Delsarte–Yudin and Cohn–Woo three-point bounds for 23 axes on ℝP³ with the softened repulsion 1/(r² + 0.6)²

N = 23 undirected axes in ℝ⁴ act as classical particles. Two at an angle θ have the distance r = sin θ. (As unit quaternions they are orientations of a rigid body, and θ is half the rotation angle.) The energy E sums 1/(r² + 0.6)² over all 253 pairs, and E₀ is its minimum.

Bounds are rounded outwards (lower ones down, upper ones up). The percentages that pairs and triples leave or close come from the printed bounds, and shares of the slack are rounded so that they add up.

With t = cos²θ, a pair has f(t) = 1/(1.6 − t)². The zonal polynomials of ℝP³ are P₁ = (4t − 1)/3, P₂ = (16t² − 12t + 1)/5, P₃ = (64t³ − 80t² + 24t − 1)/7, P₄ = (256t⁴ − 448t³ + 240t² − 40t + 1)/9, … By the addition theorem, each structure factor S_k = 1 + (2/23) Σ_pairs P_k(t) is a sum of squares. For h = Σ c_k P_k,
E = 264.5 c₀ − 11.5 h(1) + Σ_pairs (f − h) + 11.5 Σ_(k≥1) c_k S_k,
so E₀ ≥ 264.5 c₀ − 11.5 h(1) if h ≤ f and c₁, c₂, … ≥ 0.

Where should h touch f? The uniform moments are ⟨t^j⟩ = 1/4, 1/8, 5/64, 7/128, … If S₁ to S_m vanished, a particle's 22 partners would have Σ t^j = 23⟨t^j⟩ − 1 = 19/4, 15/8, 51/64, 33/128, … up to j = m. Rule m, the Gauss or Radau quadrature for these sums, puts w partners at each root t of a polynomial. As f's derivatives are nonnegative, its Hermite interpolant there is an h ≤ f. Each has c_k ≥ 0, and proves E₀ ≥ 11.5 Σ w f. The last column is the rule's own 1 + Σ w P_(m+1)(t), which no real configuration can make negative. All entries are calculated from the unrounded t and w.
m | polynomial | t (w) | f(t) | lower bound | S_(m+1)
1 | 88t − 19 | 0.216 (22) | 0.5220 | 132.06 | −2.7
2 | t(38t − 15) | 0 (9.97), 15/38 (12.03) | 0.3906, 0.6884 | 140.034 | −0.52
3 | 208t² − 96t + 3 | 0.034 (11.83), 0.428 (10.17) | 0.4076, 0.7278 | 140.577 | 2.4
At m = 4, the rule has a root outside (0, 1). Rule 3 has S₅ = 1.5, S₆ = −0.70, S₇ = 2.0, S₈ = 1.0, S₉ = 1.2. Imposing S_k ≥ 0 up to k = 16 gives 140.5995.

For an explicit h of degree 3, round the nodes to 0.05, 0.05, 0.45, 0.45 (doubled where h is tangent). Calculated unrounded and shown to 5 decimals, f's divided differences are
order 0: 0.41623, 0.41623, 0.75614, 0.75614
order 1: 0.53707, 0.84978, 1.31503
order 2: 0.78175, 1.16314
order 3: 0.95347
h = 0.41623 + 0.53707(t − 0.05) + 0.78175(t − 0.05)² + 0.95347(t − 0.05)²(t − 0.45)
= 0.39026 + 0.50419t + 0.25735t² + 0.95347t³
= 0.62297 + 0.92514 P₁ + 0.45287 P₂ + 0.10429 P₃.
Here f − h = (t − 0.05)²(t − 0.45)² f⁽⁴⁾(ξ)/24 ≥ 0, h(1) = 2.1053 and E₀ ≥ 140.56.

Could real particles follow rule 3? Call its shells A, B. The polynomials ℓ_a = Σ ℓ_ak P_k that are 1 on shell a and 0 on the others are 0.4512 − 1.903 P₁, 0.5488 + 1.903 P₁. Sums of their products would be uniform averages, so a pair in shell c, at t, would carry 23 Σ ℓ_ak ℓ_bk P_k(t)/n_k − ℓ_a(1)δ_bc − ℓ_b(1)δ_ac triangles with the other sides a and b, where n_k = 1, 9 counts harmonics. The table uses the unrounded t and ℓ.
ab on c | Gram determinant (best signs) | count
AA on A | 0.911 | 4.917
AB on A | 0.549 | 5.912
BB on A | 0.268 | 4.258
AA on B | 0.549 | 6.877
AB on B | 0.268 | 4.953
BB on B | 0.276 | 4.218
The counts aren't all integers.

For three distinct particles x, y, z let u = x·y, v = x·z, p = y·z − uv and q = (1 − u²)(1 − v²). The zonal polynomials of the azimuths about x become Q₀ = 1, Q₁ = p, Q₂ = (3p² − q)/2, Q₃ = (5p³ − 3pq)/2, Q₄ = (35p⁴ − 30p²q + 3q²)/8, Q₅ = (63p⁵ − 70p³q + 15pq²)/8, … Averaged over triples, for i, j of the parity of k, M_k[i, j] = 21⟨u^i v^j Q_k⟩ + ⟨u^(i+j) (1 − u²)^k⟩ is positive semidefinite, by the same addition theorem, and the Gram determinant requires q ≥ p². A semidefinite program adds this up to total degree D, and interval arithmetic verifies its bound.
D | moments | nearest shells t (w) with w > 0.06, uncertified | lower bound | seconds
12 | 33 | 0 (5.7), 0.08 (6.5), 0.43 (9.8) | no gain | 0.3
16 | 63 | 0.0001 (4.3), 0.04 (5.9), 0.15 (2.2), 0.43 (9.6) | 140.6138 | 0.99
20 | 107 | 3×10⁻⁵ (5.3), 0.04 (4.4), 0.14 (2.5), 0.38 (3.8), 0.46 (6) | 140.6256 | 5.3
24 | 168 | 0.003 (4.7), 0.03 (4.5), 0.16 (3.3), 0.43 (9.5) | 140.6324 | 30
At D = 24 the partners aren't all resolved into sharp shells. Each t is a group's mean, and the rms spread about the means is 0.03.

The best of 1000 numerical descents has, numerically, 10 kinds of site, with t from 0.0002 to 0.567. Its verified energy gives 140.6324 ≤ E₀ ≤ 140.6937. Random positions average 161.39, so the correlation energy (the amount that the upper bound saves) is 20.70. Pairs alone leave 0.46% of the correlation energy. Triples close 0% of that at D = 12, 15.2% at D = 16, 27.7% at D = 20 and 34.9% at D = 24, leaving 0.30%.

At D = 20 the gain over pairs (uncertified) falls to 57% without M₁, 57% without M₂ and 71% without M₃. It stays above 95% without any one of q ≥ p², M₀, M₄ and M₅. These tests don't cover the other constraints. At D = 24, S₁ to S₇ are 0, 0, 0.0012, 2.5, 0.88, 0.31, 0.99 in the relaxed optimum (where 0 means under 10⁻⁴) and 4.6×10⁻⁵, 0.0029, 0.021, 2.5, 0.80, 0.40, 1.0 in the trial. On the trial, the certificate's slack comes from penalized triangles (28%), M₂ (23%), M₃ (14%), M₄ (12%), M₀ (11%), M₁ (8%) and smaller terms (4%).